Adding strictly correlated electrons to 5 sites of a Lieb lattice

A finite lattice model has any number of electrons, at most one per site. The sites are A (1,0), B (1,1), C (0,2), D (1,2), E (2,2):

    A
    B
  C D E

The Coulomb pair energy 60/r is rounded to w = 60, 42, 30, 27 at squared distances r² = 1, 2, 4, 5. For 0 ≤ x ≤ 0.9 the mean occupations are ρ = A 0.1 + x, B 0.6, C 0.9, D 0.8, E x. A plan is a mixture of configurations (lists of occupied sites) with these means, and V(x) is the least mean repulsion of any plan.

The pair energies are
   B  C  D  E
A 60 27 30 27
B    42 60 42
C       60 30
D          60

Lower bounds. For a potential u on the sites, let c be the least of repulsion minus summed u over the 32 configurations. Averaging over a plan gives V(x) ≥ c + Σ u_i ρ_i(x), a line of slope u_A + u_E. Each u below is optimal at the stated x, and a configuration that attains c is in brackets.
1. At x = 0, u = (57, 102, 102, 120, 72) has c = 117 − 279 = −162 (ACD) and Σuρ = 254.7 + 129x, so V ≥ 92.7 + 129x.
2. At x = 0.9, u = (144, 204, 159, 210, 159) has c = 438 − 876 = −438 (ABCDE) and Σuρ = 447.9 + 303x, so V ≥ 9.9 + 303x.
3. Lines 1 and 2 cross at x ≈ 0.48, where u = (114, 159, 126, 165, 117) has c = 228 − 516 = −288 (ABCE) and Σuρ = 352.2 + 231x, so V ≥ 64.2 + 231x.
4. Lines 1 and 3 cross at x ≈ 0.28, where u = (69, 114, 102, 150, 102) has c = 117 − 321 = −204 (ACD) and Σuρ = 287.1 + 171x, so V ≥ 83.1 + 171x.
5. Lines 2 and 3 cross at x ≈ 0.75, where u = (117, 177, 132, 183, 132) has c = 279 − 609 = −330 (ABCD) and Σuρ = 383.1 + 249x, so V ≥ 53.1 + 249x.
6. Lines 1 and 4 cross at x ≈ 0.23, where u = (57, 102, 102, 138, 90) has c = 117 − 297 = −180 (ACD) and Σuρ = 269.1 + 147x, so V ≥ 89.1 + 147x.
7. Lines 3 and 4 cross at x ≈ 0.32, where u = (105, 150, 117, 165, 117) has c = 150 − 420 = −270 (ABD) and Σuρ = 337.8 + 222x, so V ≥ 67.8 + 222x.
8. Lines 3 and 5 cross at x ≈ 0.62, where u = (117, 174, 129, 180, 129) has c = 279 − 600 = −321 (ABCD) and Σuρ = 376.2 + 246x, so V ≥ 55.2 + 246x.

Upper bounds. At both ends, and wherever the highest line changes, a plan attains it:
x = 0: 0.3 BCD + 0.3 CD + 0.2 BC + 0.1 ACD + 0.1 BD costs 0.3·162 + 0.3·60 + 0.2·42 + 0.1·117 + 0.1·60 = 92.7.
Lines 1 and 6, x = 3.6/18 = 0.2: 0.3 ACD + 0.3 BCD + 0.2 BCE + 0.1 BD + 0.1 CD costs 0.3·117 + 0.3·162 + 0.2·114 + 0.1·60 + 0.1·60 = 118.5.
Lines 6 and 4, x = 6/24 = 0.25: 0.35 ACD + 0.3 BCD + 0.2 BCE + 0.1 BD + 0.05 CDE costs 0.35·117 + 0.3·162 + 0.2·114 + 0.1·60 + 0.05·150 = 125.85.
Lines 4 and 7, x = 15.3/51 = 0.3: 0.4 ACD + 0.3 BCD + 0.2 BCE + 0.1 BDE costs 0.4·117 + 0.3·162 + 0.2·114 + 0.1·162 = 134.4.
Lines 7 and 3, x = 3.6/9 = 0.4: 0.3 BCD + 0.2 ACD + 0.2 ACDE + 0.2 BCE + 0.1 ABD costs 0.3·162 + 0.2·117 + 0.2·234 + 0.2·114 + 0.1·150 = 156.6.
Lines 3 and 8, x = 9/15 = 0.6: 0.4 ACDE + 0.3 BCD + 0.2 ABCE + 0.1 ABD costs 0.4·234 + 0.3·162 + 0.2·228 + 0.1·150 = 202.8.
Lines 8 and 5, x = 2.1/3 = 0.7: 0.4 ACDE + 0.2 ABCE + 0.2 BCD + 0.1 ABCD + 0.1 ABDE costs 0.4·234 + 0.2·228 + 0.2·162 + 0.1·279 + 0.1·279 = 227.4.
Lines 5 and 2, x = 43.2/54 = 0.8: 0.4 ACDE + 0.2 ABCD + 0.2 ABCE + 0.1 ABDE + 0.1 BCDE costs 0.4·234 + 0.2·279 + 0.2·228 + 0.1·279 + 0.1·294 = 252.3.
x = 0.9: 0.4 ACDE + 0.2 ABCDE + 0.2 ABCE + 0.1 ABCD + 0.1 ABDE costs 0.4·234 + 0.2·438 + 0.2·228 + 0.1·279 + 0.1·279 = 282.6.
Mixing neighbouring plans attains it in between, so V is exact throughout. Its greatest sag below its end-to-end chord is 21.6, and relative to that the largest gap was 93% with 2 lines, 11% with 3 or 4, 3.5% with 5 or 6 and 1.2% with 7.

At a kink two potentials are optimal, so their difference stops a combination of counts n from fluctuating:
x | slope | in every optimal plan
0.2 | 129 → 147 | n(DE) = 1
0.25 | 147 → 171 | n(ABDE) = 2
0.3 | 171 → 222 | 12n(AB) + 5n(CDE) = 22
0.4 | 222 → 231 | n(ABC) = 2
0.6 | 231 → 246 | 5n(BD) + 4n(E) + n(AC) = 11, and also n(BDE) = 2
0.7 | 246 → 249 | n(BCDE) = 3
0.8 | 249 → 303 | n(ABCDE) = 4
For any bias b between 249 and 303, V(x) − bx is least at x = 0.8. Of the slope's overall rise of 174, the kinks where the total number is sharp carry 51 at x = 0.3 (three electrons) and 54 at x = 0.8 (four electrons).